A two-dimensional donor in a 135° sector: local-energy bounds

In effective atomic units, H = −½∇² − 2/r acts in the 2D continuum region r < 4, 0 < φ < 3π/4, with ψ = 0 at r = 4 and ψ = 0 on the flat part of the boundary. The wave function is regular at r = 0. Bound E, the lowest level with the angular factor sin(4φ/3), from both sides. Levels are counted within that sector.

Bounds, including intermediate ones, are rounded outwards (lower ones down, upper ones up). Gaps and shortfalls come from the printed numbers.

Removing the wall at r = 4 lowers every level, to the Coulomb level n = 4/3 + 1/2 = 11/6, so E ≥ −2²/(2·(11/6)²) ≥ −0.5951. The tangent 2/r ≤ (247/288)/r² + 288/247 turns the empty cavity's Bessel order 4/3 into 1/4. That function's first positive zero exceeds 2.78, so E ≥ 2.78²/32 − 288/247 ≥ −0.9245.

The angular factor is an eigenfunction of the angular Laplacian with eigenvalue −16/9. Put r = 4x and write the radial function as r^(4/3) f(x). On 0 < x < 1,
  Hf = [−3x f″ − 11f′ − 48f]/(96x).
The boundary condition is f(1) = 0. If f > 0 inside, E lies between the extremes of the local energy e = Hf/f (Barta). For e to stay finite, f needs f′(0) = −(48/11)f(0) (the cusp) and f″(1) = −(11/3)f′(1).

For f = a₀ + a₁x + a₂x² + a₃x³ that means 48a₀ + 11a₁ = 0, a₀ + a₁ + a₂ + a₃ = 0 and 11a₁ + 28a₂ + 51a₃ = 0, so f = 253 − 1104x + 1359x² − 508x³ = (1 − x)(253 − 851x + 508x²). It has a zero between 0 and 1/2, since f(1/2) = −91/4, and gives no bound.

Degree 5 allows:
  f = (1 − x)(99 − 333x + 490x² − 342x³ + 92x⁴) = 99 − 432x + 823x² − 832x³ + 434x⁴ − 92x⁵,
  f′ = −432 + 1646x − 2496x² + 1736x³ − 460x⁴,
  f″ = 1646 − 4992x + 5208x² − 1840x³,
  96x·Hf = −2308x + 2928x² + 5216x³ − 10252x⁴ + 4416x⁵,
  e = (−577 + 155x + 1459x² − 1104x³)/(2376 − 7992x + 11760x² − 8208x³ + 2208x⁴).
Expand both polynomials in x^j(1 − x)^(4 − j):
j | numerator | denominator | ratio
0 | −577 | 2376 | −0.24
1 | −2153 | 1512 | −1.42
2 | −1538 | 2040 | −0.75
3 | −29 | 840 | −0.03
4 | −67 | 144 | −0.47
The denominators are positive, so f has no other zero and e is a weighted mean of the ratios. Rows 1 and 3, rounded outwards, prove −1.43 ≤ E ≤ −0.03. Subdivision sharpens that to −0.64 ≤ E ≤ −0.24, with e least near x = 0.51.

Degree 8 does better:
  f = (1 − x)(99 − 333x + 586x² − 687x³ + 572x⁴ − 327x⁵ + 114x⁶ − 18x⁷) = 99 − 432x + 919x² − 1273x³ + 1259x⁴ − 899x⁵ + 441x⁶ − 132x⁷ + 18x⁸,
  f′ = −432 + 1838x − 3819x² + 5036x³ − 4495x⁴ + 2646x⁵ − 924x⁶ + 144x⁷,
  f″ = 1838 − 7638x + 15108x² − 17980x³ + 13230x⁴ − 5544x⁵ + 1008x⁶,
  96x·Hf = −4996x + 20811x² − 39616x³ + 42953x⁴ − 25644x⁵ + 5628x⁶ + 1728x⁷ − 864x⁸,
  e = (−4996 + 15815x − 23801x² + 19152x³ − 6492x⁴ − 864x⁵ + 864x⁶)/(9504 − 31968x + 56256x² − 65952x³ + 54912x⁴ − 31392x⁵ + 10944x⁶ − 1728x⁷).
Expand both polynomials in x^j(1 − x)^(7 − j):
j | numerator | denominator | ratio
0 | −4996 | 9504 | −0.5257
1 | −19157 | 34560 | −0.5543
2 | −33827 | 64032 | −0.5283
3 | −37488 | 68448 | −0.5477
4 | −26454 | 46944 | −0.5635
5 | −11129 | 20256 | −0.5494
6 | −2819 | 5088 | −0.5540
7 | −322 | 576 | −0.5590
Rows 4 and 0, rounded outwards, prove −0.5636 ≤ E ≤ −0.5256.

The next level in the sector is Δ ≈ 1.02 higher. Polynomials fitted to flatten e about a numerical solution's energy, checked exactly, give:
degree | lower | upper | gap/Δ | seconds
5 | −0.70 | −0.31 | 0.38 | 0.006
7 | −0.552 | −0.537 | 0.015 | 0.01
9 | −0.54467 | −0.54441 | 2.5e-4 | 0.01
11 | −0.5445442 | −0.5445412 | 2.9e-6 | 0.02
14 | −0.5445426807 | −0.5445426787 | 2.0e-9 | 0.03

At E ≈ −0.5445 the eigenfunction's series begins 1 − 4.36x + 9.35x² − 13.3x³ + 14.1x⁴ − 11.9x⁵, and f/99 begins 1 − 4.36x + 9.28x² − 12.9x³ + 12.7x⁴ − 9.08x⁵. The printed f of degree 8 has ⟨r⟩ ≈ 1.765, against 1.772 for the eigenfunction (both uncertified). Its bounds are 0.037 Δ apart, while its mean energy is only 2.3e-5 Δ above E (from unrounded values). The comparison bounds fall short of the best upper bound by 0.050 Δ (free atom) and 0.37 Δ (inverse-square tangent).

The sector's lowest level of H + g/r is concave in g, with slope ⟨1/r⟩. Local-energy bounds put it above −0.4773 at g = 0.1, above −0.6137 at g = −0.1 and below −0.5445 at g = 0. The two chords give 0.672 ≤ ⟨1/r⟩ ≤ 0.692.